Forces and potentials from energy bounds for ¹Σg⁺, ³Σu⁺ and ¹Σu⁺ in two electrons on six charges 2/3 (line, R = 2.5 bohr)

Two electrons move in the continuum around fixed point charges: X(1), X(2), X(3), X(4), X(5) and X(6) lie on a line in that order, with spacing R, where R = 2.5. In atomic units Ĥ = h₁ + h₂ + 1/r₁₂, with h = −∇²/2 − (2/3)/r_X(1) − (2/3)/r_X(2) − (2/3)/r_X(3) − (2/3)/r_X(4) − (2/3)/r_X(5) − (2/3)/r_X(6). Energies omit the Coulomb energy among the centres, 5·(4/9)/2.5 + 4·(4/9)/5 + 3·(4/9)/7.5 + 2·(4/9)/10 + (4/9)/12.5 ≈ 1.547. The point group is D∞h, of whose rotations about the z axis only multiples of 45° are used to sort the states. In each of the sectors ¹Σg⁺ (totally symmetric), ³Σu⁺ (transforming like z) and ¹Σu⁺, the levels are E₀ ≤ E₁ ≤ …, with each multiplet counted once. What does an enclosure of E₀ prove about the exact state?

Bounds are rounded outwards (lower ones and ρ down, upper ones up), and the factor 2λ + 2c − s is rounded up. Relative widths come from the printed numbers.

Certified lower bounds on the levels of h include −1.1502 (1σg), −1.0445 (1σu), −0.9250 (2σg) and −0.7922 (2σu). Their sums bound the levels of Ĥ, as the repulsion is positive. Bazley's projection, 1/r₁₂ ≥ (Q r₁₂ Q)⁻¹ with Q spanned by the pairs of 25 orbitals, restores part of it:

sector | some low configurations without repulsion | Bazley's E₀ ≥ | Bazley's E₁ ≥
¹Σg⁺ | (1σg)² −2.3004, (1σu)² −2.0890, 1σg 2σg −2.0752 | −2.0131 | −1.8411
³Σu⁺ | 1σg 1σu −2.1947, 1σu 2σg −1.9695, 1σg 2σu −1.9424 | −1.9988 | −1.7868
¹Σu⁺ | 1σg 1σu −2.1947, 1σu 2σg −1.9695, 1σg 2σu −1.9424 | −1.8893 | −1.7085

A normalized ψ of K correlated Gaussians has λ = ⟨Ĥ⟩ and r = (Ĥ − λ)ψ. Even with half its kinetic energy, h is certified to stay above −1.61. So with T the electrons' kinetic energy and any s > 0, Ĥ + c ≥ (T + s)/2 for c = 3.22 + s/2. Given ρ ≤ E₁ and μ ≥ ⟨r|(Ĥ + c)⁻¹|r⟩, the weighted Temple inequality bounds λ − E₀ by ε = μ(ρ + c)/(ρ − λ). Where Bazley's bound on E₀ is closer, ε is the distance to that. The part χ of ψ orthogonal to the exact state lies above ρ and has ⟨χ|Ĥ − E₀|χ⟩ ≤ ε, so ‖χ‖² ≤ b = ε/(ρ − λ) and ⟨χ|T|χ⟩ ≤ τ = 2ε + (2λ + 2c − s)b. By hydrogen's inequality ⟨χ|1/r|χ⟩ ≤ ‖χ‖‖∇χ‖, its 1/r₁₂ is at most √(bτ), and its Σ1/r over both electrons twice that. For an operator A ≥ 0, √⟨A⟩ obeys the triangle inequality, so the exact mean lies between the two values (√⟨ψ|A|ψ⟩ ± √⟨χ|A|χ⟩)², once the larger is divided by 1 − b. Each step is rounded outwards, with μ covering the rounding of λ, and each ± has one more unit in its last digit for the rounding of the root before it.

¹Σg⁺ has ρ = −1.842, s = 0.5 and c = 3.47. Some smaller bases give:

K | λ | μ | ε | b | τ | √(T in ψ) ± √τ | exact T
32 | −2.0075 | 0.00201 | 0.0056 | 0.0339 | 0.0936 | 0.779 ± 0.307 | [0.22, 1.23]
64 | −2.00820 | 0.000332 | 0.00326 | 0.0197 | 0.0544 | 0.780 ± 0.235 | [0.29, 1.06]
128 | −2.008313 | 3.90×10⁻⁵ | 0.000382 | 0.00230 | 0.00636 | 0.7797 ± 0.0799 | [0.48, 0.75]

At K = 256 (66 s), λ = −2.0083257 and μ = 3.52×10⁻⁶. Rounding up, ε = 0.0000345, b = 0.0000345/0.1663257 = 0.000208, τ = 2·0.0000345 + 2.43·0.000208 = 0.000575 and √(bτ) = 0.000346.

A | mean in ψ | its root ± √(bound in χ) | exact mean | relative width
T | 0.60791 | 0.7797 ± 0.0241 | [0.570, 0.647] | 13%
1/r₁₂ | 0.20227 | 0.4497 ± 0.0188 | [0.185, 0.220] | 17%
Σ1/r_X(1) | 0.44917 | 0.6702 ± 0.0265 | [0.414, 0.486] | 16%
Σ1/r_X(2) | 0.79741 | 0.8930 ± 0.0265 | [0.750, 0.846] | 12%
Σ1/r_X(3) | 0.86729 | 0.9313 ± 0.0265 | [0.818, 0.918] | 12%

³Σu⁺ has ρ = −1.787, s = 0.5 and c = 3.47. Some smaller bases give:

K | λ | μ | ε | b | τ | √(T in ψ) ± √τ | exact T
32 | −1.9951 | 0.00150 | 0.0037 | 0.0178 | 0.0511 | 0.802 ± 0.228 | [0.32, 1.09]
64 | −1.99564 | 0.000226 | 0.00183 | 0.00878 | 0.0252 | 0.803 ± 0.160 | [0.41, 0.94]
128 | −1.995723 | 2.38×10⁻⁵ | 0.000192 | 0.000920 | 0.00264 | 0.8026 ± 0.0515 | [0.56, 0.74]

At K = 256 (65 s), λ = −1.9957314 and μ = 2.09×10⁻⁶. Rounding up, ε = 0.0000169, b = 0.0000169/0.2087314 = 8.10×10⁻⁵, τ = 2·0.0000169 + 2.45·8.10×10⁻⁵ = 0.000233 and √(bτ) = 0.000138.

A | mean in ψ | its root ± √(bound in χ) | exact mean | relative width
T | 0.64425 | 0.8027 ± 0.0154 | [0.619, 0.670] | 7.9%
1/r₁₂ | 0.17552 | 0.4190 ± 0.0119 | [0.165, 0.186] | 12%
Σ1/r_X(1) | 0.47080 | 0.6861 ± 0.0168 | [0.447, 0.495] | 10%
Σ1/r_X(2) | 0.82438 | 0.9080 ± 0.0168 | [0.794, 0.856] | 7.5%
Σ1/r_X(3) | 0.81645 | 0.9036 ± 0.0168 | [0.786, 0.848] | 7.6%

¹Σu⁺ has ρ = −1.709, s = 0.5 and c = 3.47. Some smaller bases give:

K | λ | μ | ε | b | τ | √(T in ψ) ± √τ | exact T
32 | −1.8821 | 0.00275 | 0.0072 | 0.0416 | 0.126 | 0.812 ± 0.356 | [0.2, 1.5]
64 | −1.88309 | 0.000447 | 0.00453 | 0.0261 | 0.0791 | 0.813 ± 0.283 | [0.28, 1.24]
128 | −1.883240 | 5.83×10⁻⁵ | 0.000590 | 0.00339 | 0.0103 | 0.813 ± 0.103 | [0.50, 0.85]

At K = 256 (64 s), λ = −1.8832591 and μ = 5.57×10⁻⁶. Rounding up, ε = 0.0000563, b = 0.0000563/0.1742591 = 0.000324, τ = 2·0.0000563 + 2.68·0.000324 = 0.000981 and √(bτ) = 0.000564.

A | mean in ψ | its root ± √(bound in χ) | exact mean | relative width
T | 0.66115 | 0.8131 ± 0.0315 | [0.61, 0.72] | 17%
1/r₁₂ | 0.22109 | 0.4702 ± 0.0239 | [0.199, 0.245] | 21%
Σ1/r_X(1) | 0.49993 | 0.7071 ± 0.0337 | [0.453, 0.549] | 19%
Σ1/r_X(2) | 0.70054 | 0.8370 ± 0.0337 | [0.64, 0.76] | 17%
Σ1/r_X(3) | 0.87365 | 0.9347 ± 0.0337 | [0.81, 0.94] | 15%

The total energy E is E₀ ∈ [λ − ε, λ] plus the centres' own [1.5466, 1.5467]. The virial theorem gives the force on a uniform stretch, −R dE/dR = E + ⟨T⟩:

state | E | E + ⟨T⟩ | dE/dR | the frame tends to
¹Σg⁺ | [−0.4618, −0.4616] | [0.1082, 0.1854] | [−0.075, −0.043] | expand
³Σu⁺ | [−0.4492, −0.4490] | [0.1698, 0.2210] | [−0.089, −0.067] | expand
¹Σu⁺ | [−0.3368, −0.3365] | [0.2732, 0.3835] | [−0.154, −0.109] | expand

The exact means are ordered (with chains of overlapping ones in braces) as follows.
T: {¹Σg⁺, ¹Σu⁺, ³Σu⁺}
1/r₁₂: {³Σu⁺, ¹Σg⁺, ¹Σu⁺}, where ³Σu⁺ lies below ¹Σu⁺
Σ1/r_X(1): {¹Σg⁺, ³Σu⁺, ¹Σu⁺}
Σ1/r_X(2): {¹Σu⁺, ¹Σg⁺, ³Σu⁺}, where ¹Σu⁺ lies below ³Σu⁺
Σ1/r_X(3): {³Σu⁺, ¹Σu⁺, ¹Σg⁺}